# Squares that vanish on the high-spin state: the three half-filled orbitals of GaC at 4.05 Å, taken as a quartet

GaC, with its nuclei 4.05 Å apart along z. We keep 3 electrons in 3 localized ROHF/def2-SVP orbitals of the quartet, and freeze the other 34. Half filled in the mean field: 1 = pz(Ga), 2 = px(C), 3 = py(C).

H = Σ h_pq E_pq + ½ Σ (pq|rs) (E_pq E_rs − δ_qr E_ps), where E_pq = a†_p↑ a_q↑ + a†_p↓ a_q↓. It is defined by these rounded integrals, in millihartree, with h_pq = h_qp and (pq|rs) = (qp|rs) = (rs|pq). Any others are zero.
h11 = −524, h22 = −1059, h33 = −1059
(11|11) = 279, (11|22) = 156, (11|33) = 156, (22|22) = 578, (22|33) = 520, (33|33) = 578
(12|12) = 2, (13|13) = 2, (23|23) = 29

Proved bounds are rounded outwards. Means, estimates and other approximate numbers below are rounded one at a time, so a list of them can miss its exact total in the last digit, and one that shows as zero may just be small.

The determinant |↑↑↑⟩, with every spin up, is the only one with its spin, so it is an exact eigenstate. Its energy is E₀ = −524 − 1059 − 1059 + 156 + 156 + 520 − 2 − 2 − 29 = −1843. Is it the lowest state of 3 electrons, and by how much? The aim is to decide that by writing H − E₀ as a sum of squares |A|² = A†A with nothing left over.

Diagonalizing in floating point finds no lower state, so try to prove that there is none.

## Which squares can appear

The squares must add up to zero in this state, so each A must annihilate it. Write E12 for E_pq with p = 1 and q = 2, n1 = E11 and T12 = E12 + E21. The state has no singlet pair to remove and no room to add one, so P_pp = a_p↓ a_p↑ and P_pq = a_q↓ a_p↑ + a_p↓ a_q↑ annihilate it, and so do their adjoints. No electron can move either, so E_pq − δ_pq annihilates it too. Operators that remove a triplet pair don't, so the repulsion of triplet pairs has to be disposed of in some other way. Between the pairs pq and rs it is (pr|qs) − (ps|qr), with the lower triangle
12: 154
13: 0, 154
23: 0, 0, 491

## Cancelling the triplet repulsion

Each electron has two partners, so for any symmetric matrix λ we may subtract λ(1) + λ(2) from the repulsion of every pair if we add 2 λ to h. With three orbitals, λ has just as many elements as the triplet matrix, and cancels it exactly. The diagonal needs λ_pp + λ_qq = (pp|qq) − (pq|pq), and the rest λ_pq = (pq|rr) − (pr|rq), where r is the third orbital:
λ11 = −91.5, λ22 = 245.5, λ33 = 245.5

What remains is H − E₀ = Σ M_xy P_x†P_y + f. Between the pairs pq and rs, M is half of (pr|qs) + (ps|qr) for the shifted repulsion:
P11: 462
P22: 2, 87
P33: 2, 29, 87
P12: 0, 0, 0, 2
P13: 0, 0, 0, 0, 2
P23: 0, 0, 0, 0, 0, 29
The one-electron part f vanishes in the high-spin state. With its highest level taken as zero, it is
f = 139 − 139 n1

## Paying for the one-electron part

Let N_s = Σ |P_pp|² + ½ Σ_{p<q} |P_pq|² count the singlet pairs. It equals (3.75 − S(S + 1))/2 for total spin S, and so does the same sum for the adjoints. Call the margin of a matrix the largest γ for which its quadratic form is still a sum of squares after subtracting γ N_s. It is the lowest eigenvalue between normalized pairs, which we round down and check exactly. M has the margin 4, but f favours pairing the electrons in its lowest eigenvectors, and has to be paid for first.

The squares of the adjoints supply one-electron terms. For different p, q and r,
P_pp P_pp† − P_pp† P_pp = 1 − n_p
P_pq P_pq† − P_pq† P_pq = 2 − n_p − n_q
P_pq P_pp† − P_pp† P_pq = −E_pq
P_rq P_rp† − P_rp† P_rq = −E_pq
So look for a symmetric Q with Σ Q_xy (P_y P_x† − P_x† P_y) = f, up to a multiple of the fixed number of electrons. Then what remains is Σ Q_xy P_y P_x† + Σ (M − Q)_xy P_x†P_y. The simplest solution pays for each level with its own P_pp, and for each hop with the P_pp of the lower of its two orbitals:
Q(P11, P11) = 139
Q has the margin 0 and M − Q has 4, so H − E₀ ≥ 4 N_s.

There are more unknowns than equations, so the other pairs can share the load. A numerical search for the largest total margin reaches about 4.0 (computed, not proved), and its rounded Q gains nothing over the simplest solution, so we keep the simplest one.

## Result

So it is proved that the multiplet with S = 3/2 is the only ground state of this Hamiltonian, as Hund's first rule would suggest, with the energy −1843 exactly, and that every other spin lies above it by at least the amount in the table. Only these orbitals take part, and they were optimized for one spin, so this doesn't settle the molecule's own spin.
The last column comes from diagonalizing in floating point, and isn't part of the proof.

| S | N_s | lower bound on its energy minus E₀ | computed |
| --- | --- | --- | --- |
| 1/2 | 1.5 | 6 | 6.0 |

# The same method for the three half-filled orbitals of Mn(NH₂)₄ with its Mn–N11 bond stretched to 2.15 Å, taken as a quartet

Mn(NH₂)₄, tetrahedral at the metal, with its Mn–N11 bond stretched from 1.90 to 2.15 Å. Bond lengths in Å: Mn–N8 1.90. We keep 3 electrons in 3 localized ROHF/def2-SVP orbitals of the quartet, and freeze the other 58. Half filled in the mean field: 1 = d(Mn), 2 = d′(Mn), 3 = d′′(Mn).

H = Σ h_pq E_pq + ½ Σ (pq|rs) (E_pq E_rs − δ_qr E_ps), where E_pq = a†_p↑ a_q↑ + a†_p↓ a_q↓. It is defined by these rounded integrals, in millihartree, with h_pq = h_qp and (pq|rs) = (qp|rs) = (rs|pq). Any others are zero.
h11 = −2377, h22 = −2288, h33 = −2280, h13 = −1
(11|11) = 927, (11|22) = 814, (11|33) = 818, (22|22) = 859, (22|33) = 804, (33|33) = 852
(12|12) = 40, (13|13) = 36, (23|23) = 26
(22|13) = 1

The determinant |↑↑↑⟩, with every spin up, is the only one with its spin, so it is an exact eigenstate. Its energy is E₀ = −2377 − 2288 − 2280 + 814 + 818 + 804 − 40 − 36 − 26 = −4611. Is it the lowest state of 3 electrons, and by how much? The aim is to decide that by writing H − E₀ as a sum of squares |A|² = A†A with nothing left over.

Diagonalizing in floating point finds no lower state, so try to prove that there is none.

## Which squares can appear

The state has no singlet pair to remove and no room to add one, so P_pp = a_p↓ a_p↑ and P_pq = a_q↓ a_p↑ + a_p↓ a_q↑ annihilate it, and so do their adjoints. Operators that remove a triplet pair don't, so the repulsion of triplet pairs has to be disposed of in some other way. Between the pairs pq and rs it is (pr|qs) − (ps|qr), with the lower triangle
12: 774
13: 0, 782
23: −1, 0, 778

## Cancelling the triplet repulsion

Each electron has two partners, so for any symmetric matrix λ we may subtract λ(1) + λ(2) from the repulsion of every pair if we add 2 λ to h. The diagonal needs λ_pp + λ_qq = (pp|qq) − (pq|pq), and the rest λ_pq = (pq|rr) − (pr|rq), where r is the third orbital:
λ11 = 389, λ22 = 385, λ33 = 393, λ13 = 1

What remains is H − E₀ = Σ M_xy P_x†P_y + f. Between the pairs pq and rs, M is half of (pr|qs) + (ps|qr) for the shifted repulsion:
P11: 149
P22: 40, 89
P33: 36, 26, 66
P12: 0, 0, 0, 40
P13: −1, 0, −1, 0, 36
P23: 0, 0, 0, 0, 0, 26
The one-electron part f vanishes in the high-spin state. With its highest level taken as zero, it is
f = 129 − 105 n1 − 24 n2 + T13

## Paying for the one-electron part

Let N_s = Σ |P_pp|² + ½ Σ_{p<q} |P_pq|² count the singlet pairs. It equals (3.75 − S(S + 1))/2 for total spin S, and so does the same sum for the adjoints. M has the margin 47.7, but f favours pairing the electrons in its lowest eigenvectors, and has to be paid for first.

The simplest solution pays for each level with its own P_pp, and for each hop with the P_pp of the lower of its two orbitals:
Q(P11, P11) = 105, Q(P22, P22) = 24, Q(P11, P13) = −1
Q has the margin −0.1 and M − Q has 8.7, so H − E₀ ≥ 8.6 N_s.

A numerical search for the largest total margin reaches about 47.5 (computed, not proved), and its rounded Q is
Q(P11, P11) = 101, Q(P22, P22) = 20, Q(P33, P33) = 12, Q(P12, P12) = 16, Q(P11, P22) = 37, Q(P11, P33) = 34, Q(P11, P13) = −1, Q(P22, P33) = 14
Q has the margin −0.4 and M − Q has 47, so H − E₀ ≥ 46.6 N_s.

## Result

So it is proved that the multiplet with S = 3/2 is the only ground state of this Hamiltonian, as Hund's first rule would suggest, with the energy −4611 exactly, and that every other spin lies above it by at least the amount in the table. Only these orbitals take part, and they were optimized for one spin, so this doesn't settle the molecule's own spin.
The last column comes from diagonalizing in floating point, and isn't part of the proof.

| S | N_s | lower bound on its energy minus E₀ | computed |
| --- | --- | --- | --- |
| 1/2 | 1.5 | 69.9 | 73.5 |

# The same method for the three half-filled orbitals of Mg₄⁻ as a rhombus with sides of 3.20 Å and an angle of 70° at atoms 1 and 3, taken as a quartet

Mg₄⁻, as a rhombus with sides of 3.20 Å and an angle of 70° at atoms 1 and 3. It lies in the yz plane. We keep 3 electrons in 3 localized ROHF/6-31G orbitals of the quartet, and freeze the other 46. Half filled in the mean field: 1 = sp(Mg1) + sp(Mg3), 2 = px(Mg1) + px(Mg2) + px(Mg3) + px(Mg4), 3 = py(Mg1) + pz(Mg2) − py(Mg3) − pz(Mg4).

H = Σ h_pq E_pq + ½ Σ (pq|rs) (E_pq E_rs − δ_qr E_ps), where E_pq = a†_p↑ a_q↑ + a†_p↓ a_q↓. It is defined by these rounded integrals, in millihartree, with h_pq = h_qp and (pq|rs) = (qp|rs) = (rs|pq). Any others are zero.
h11 = −342, h22 = −300, h33 = −307
(11|11) = 166, (11|22) = 140, (11|33) = 148, (22|22) = 161, (22|33) = 147, (33|33) = 164
(12|12) = 7, (13|13) = 8, (23|23) = 5

The determinant |↑↑↑⟩, with every spin up, is the only one with its spin, so it is an exact eigenstate. Its energy is E₀ = −342 − 300 − 307 + 140 + 148 + 147 − 7 − 8 − 5 = −534. Is it the lowest state of 3 electrons, and by how much? The aim is to decide that by writing H − E₀ as a sum of squares |A|² = A†A with nothing left over.

Let E be the lowest energy. Diagonalizing in floating point puts it below E₀, so first prove that.

## A trial state

H is small enough to diagonalize numerically, so we use the ground state and its energy to choose a short trial state, allowing up to seven configurations and 26 determinants in all. For an upper bound, mix these configurations, where |2↑0⟩ means a†_1↑ a†_1↓ a†_2↑ acting on the vacuum, and so on:
φ1 = |2↑0⟩
φ2 = |0↑2⟩
The determinant |2↑0⟩ has the energy −2·342 − 300 + 166 + 2·140 − 7 = −545. By the Slater–Condon rules, the lower triangle of ⟨φi|H + 545|φj⟩ is
φ1: 0
φ2: 8, 84
Take ψ = 10 φ1 − φ2. Then ⟨ψ|H + 545|ψ⟩ = −76 and ⟨ψ|ψ⟩ = 101, so E ≤ −545 − 76/101 ≤ −545.7.

That is at least 11.7 below E₀, so the high-spin state isn't the ground state, and something must be left over. The same squares will then bound how much lower the other spins can be.

## Which squares can appear

The state has no singlet pair to remove and no room to add one, so P_pp = a_p↓ a_p↑ and P_pq = a_q↓ a_p↑ + a_p↓ a_q↑ annihilate it, and so do their adjoints. Operators that remove a triplet pair don't, so the repulsion of triplet pairs has to be disposed of in some other way. Between the pairs pq and rs it is (pr|qs) − (ps|qr), with the lower triangle
12: 133
13: 0, 140
23: 0, 0, 142

## Cancelling the triplet repulsion

Each electron has two partners, so for any symmetric matrix λ we may subtract λ(1) + λ(2) from the repulsion of every pair if we add 2 λ to h. The diagonal needs λ_pp + λ_qq = (pp|qq) − (pq|pq), and the rest λ_pq = (pq|rr) − (pr|rq), where r is the third orbital:
λ11 = 65.5, λ22 = 67.5, λ33 = 74.5

What remains is H − E₀ = Σ M_xy P_x†P_y + f. Between the pairs pq and rs, M is half of (pr|qs) + (ps|qr) for the shifted repulsion:
P11: 35
P22: 7, 26
P33: 8, 5, 15
P12: 0, 0, 0, 7
P13: 0, 0, 0, 0, 8
P23: 0, 0, 0, 0, 0, 5
The one-electron part f vanishes in the high-spin state. With its highest level taken as zero, it is
f = 60 − 53 n1 − 7 n2

## Paying for the one-electron part

Let N_s = Σ |P_pp|² + ½ Σ_{p<q} |P_pq|² count the singlet pairs. It equals (3.75 − S(S + 1))/2 for total spin S, and so does the same sum for the adjoints. M has the margin 10, but f favours pairing the electrons in its lowest eigenvectors, and has to be paid for first.

The simplest solution pays for each level with its own P_pp, and for each hop with the P_pp of the lower of its two orbitals:
Q(P11, P11) = 53, Q(P22, P22) = 7
Q has the margin 0 and M − Q has −20.7, so H − E₀ ≥ −20.7 N_s.

A numerical search for the largest total margin reaches about −8.0 (computed, not proved), and its rounded Q is
Q(P11, P11) = 43, Q(P22, P22) = 1, Q(P33, P33) = 1, Q(P12, P12) = 11, Q(P13, P13) = 4, Q(P11, P22) = 6, Q(P11, P33) = 5, Q(P22, P33) = 1
Q has the margin −0.1 and M − Q has −8.5, so H − E₀ ≥ −8.6 N_s.

## Result

So it is proved that the ground state of this Hamiltonian lies between 11.7 and 12.9 below the high-spin state, and that each spin obeys the bound in the table.
The last column comes from diagonalizing in floating point, and isn't part of the proof.

| S | N_s | lower bound on its energy minus E₀ | computed |
| --- | --- | --- | --- |
| 1/2 | 1.5 | −12.9 | −11.8 |

# The same method for the four half-filled orbitals of FeNH₂⁻ with its N–H3 and N–H4 bonds stretched to 1.95 Å, taken as a quintet

FeNH₂⁻, with its N–H3 and N–H4 bonds stretched from 1.02 to 1.95 Å. It lies in the yz plane. We keep 4 electrons in 4 localized ROHF/def2-SVP orbitals of the quintet, and freeze the other 32. Half filled in the mean field: 1 = d(Fe), 2 = dxy(Fe), 3 = dxz(Fe), 4 = d′(Fe).

H = Σ h_pq E_pq + ½ Σ (pq|rs) (E_pq E_rs − δ_qr E_ps), where E_pq = a†_p↑ a_q↑ + a†_p↓ a_q↓. It is defined by these rounded integrals, in millihartree, with h_pq = h_qp and (pq|rs) = (qp|rs) = (rs|pq). Any others are zero.
h11 = −3015, h22 = −3002, h33 = −2972, h44 = −2852, h14 = −16
(11|11) = 930, (11|22) = 886, (11|33) = 871, (11|44) = 829, (22|22) = 935, (22|33) = 857, (22|44) = 838, (33|33) = 924, (33|44) = 842, (44|44) = 891
(12|12) = 23, (13|13) = 28, (14|14) = 40, (23|23) = 36, (24|24) = 37, (34|34) = 33
(11|14) = 8, (22|14) = 23, (33|14) = −13, (44|14) = 8
(12|24) = −7, (13|34) = 11

The determinant |↑↑↑↑⟩, with every spin up, is the only one with its spin, so it is an exact eigenstate. Its energy is E₀ = −3015 − 3002 − 2972 − 2852 + 886 + 871 + 829 + 857 + 838 + 842 − 23 − 28 − 40 − 36 − 37 − 33 = −6915. Is it the lowest state of 4 electrons, and by how much? The aim is to decide that by writing H − E₀ as a sum of squares |A|² = A†A with nothing left over.

Diagonalizing in floating point finds no lower state, so try to prove that there is none.

## Which squares can appear

The state has no singlet pair to remove and no room to add one, so P_pp = a_p↓ a_p↑ and P_pq = a_q↓ a_p↑ + a_p↓ a_q↑ annihilate it, and so do their adjoints. Operators that remove a triplet pair don't, so the repulsion of triplet pairs has to be disposed of in some other way. Between the pairs pq and rs it is (pr|qs) − (ps|qr), with the lower triangle
12: 863
13: 0, 843
14: 0, 0, 789
23: 0, 0, 0, 821
24: −30, 0, 0, 0, 801
34: 0, 24, 0, 0, 0, 809

## Cancelling the triplet repulsion

Each electron has three partners, so for any symmetric matrix λ we may subtract λ(1) + λ(2) from the repulsion of every pair if we add 3 λ to h. The least-squares choice is λ = (v − tr v/6)/2, where v_pq = Σ_r ((pq|rr) − (pr|rq)) is the mean field. Rounded, it is
λ11 = 427, λ22 = 422, λ33 = 416, λ44 = 379, λ14 = 3

That leaves a much smaller triplet repulsion w,
12: 14
13: 0, 0
14: 0, 0, −17
23: 0, 0, 0, −17
24: −27, 0, 0, 0, 0
34: 0, 27, 0, 0, 0, 14
Take w_pq,rs to be antisymmetric in p, q and in r, s. Up to one-electron terms, this repulsion is ¼ Σ w_pq,rs (E_rp − δ_rp)†(E_qs − δ_qs), summed over all four indices, which is a quadratic form in operators that annihilate the state. Its lowest eigenvalue is at least −9.7, so it becomes a sum of squares when 9.7 Σ |E_pq − δ_pq|² is added. That sum is four times the number of singlet pairs, so 38.8 comes off the energy of every singlet pair. The one-electron terms, ¾ Σ w_pr,qr E_pq, are −2.25 n1 − 2.25 n2 − 2.25 n3 − 2.25 n4, and they join h.

What remains is H − E₀ ≥ Σ M_xy P_x†P_y + f. Between the pairs pq and rs, M is half of (pr|qs) + (ps|qr) for the shifted repulsion, less 38.8 on the diagonal for each P_pp and 19.4 for each P_pq, as those have the squared norm 2:
P11: 37.2
P22: 23, 52.2
P33: 28, 36, 53.2
P44: 40, 37, 33, 94.2
P12: 0, 0, 0, 0, 10.6
P13: 0, 0, 0, 0, 0, 8.6
P14: 5, −7, 11, 5, 0, 0, 12.1
P23: 0, 0, 0, 0, 0, 0, 0, 8.1
P24: 0, 0, 0, 0, 6.5, 0, 0, 0, 17.6
P34: 0, 0, 0, 0, 0, −2.5, 0, 0, 0, 20.6
The one-electron part f vanishes in the high-spin state. With its highest level taken as zero, it is
f = 49 − 19 n1 − 21 n2 − 9 n3 − 7 T14

## Paying for the one-electron part

Let N_s = Σ |P_pp|² + ½ Σ_{p<q} |P_pq|² count the singlet pairs. It equals (6 − S(S + 1))/2 for total spin S, and so does the same sum for the adjoints. M has the margin 1.5, but f favours pairing the electrons in its lowest eigenvectors, and has to be paid for first.

The simplest solution pays for each level with its own P_pp, and for each hop with the P_pp of the lower of its two orbitals:
Q(P11, P11) = 19, Q(P22, P22) = 21, Q(P33, P33) = 9, Q(P11, P14) = 7
Q has the margin −4.3 and M − Q has −11.8, so H − E₀ ≥ −16.1 N_s.

A numerical search for the largest total margin reaches about 1.5 (computed, not proved), and its rounded Q is
Q(P11, P11) = 8, Q(P22, P22) = 5, Q(P33, P33) = 2, Q(P12, P12) = 10, Q(P13, P13) = 4, Q(P14, P14) = 1, Q(P23, P23) = 7, Q(P24, P24) = 3, Q(P11, P22) = −3, Q(P11, P14) = 1, Q(P22, P33) = 2, Q(P22, P14) = −2, Q(P33, P14) = −1, Q(P12, P24) = 5, Q(P13, P34) = 1
Q has the margin −0.5 and M − Q has 0.8, so H − E₀ ≥ 0.3 N_s.

## Result

So it is proved that the multiplet with S = 2 is the only ground state of this Hamiltonian, as Hund's first rule would suggest, with the energy −6915 exactly, and that every other spin lies above it by at least the amount in the table. Only these orbitals take part, and they were optimized for one spin, so this doesn't settle the molecule's own spin.
The last column comes from diagonalizing in floating point, and isn't part of the proof.

| S | N_s | lower bound on its energy minus E₀ | computed |
| --- | --- | --- | --- |
| 1 | 2 | 0.6 | 102.5 |
| 0 | 3 | 0.9 | 150.4 |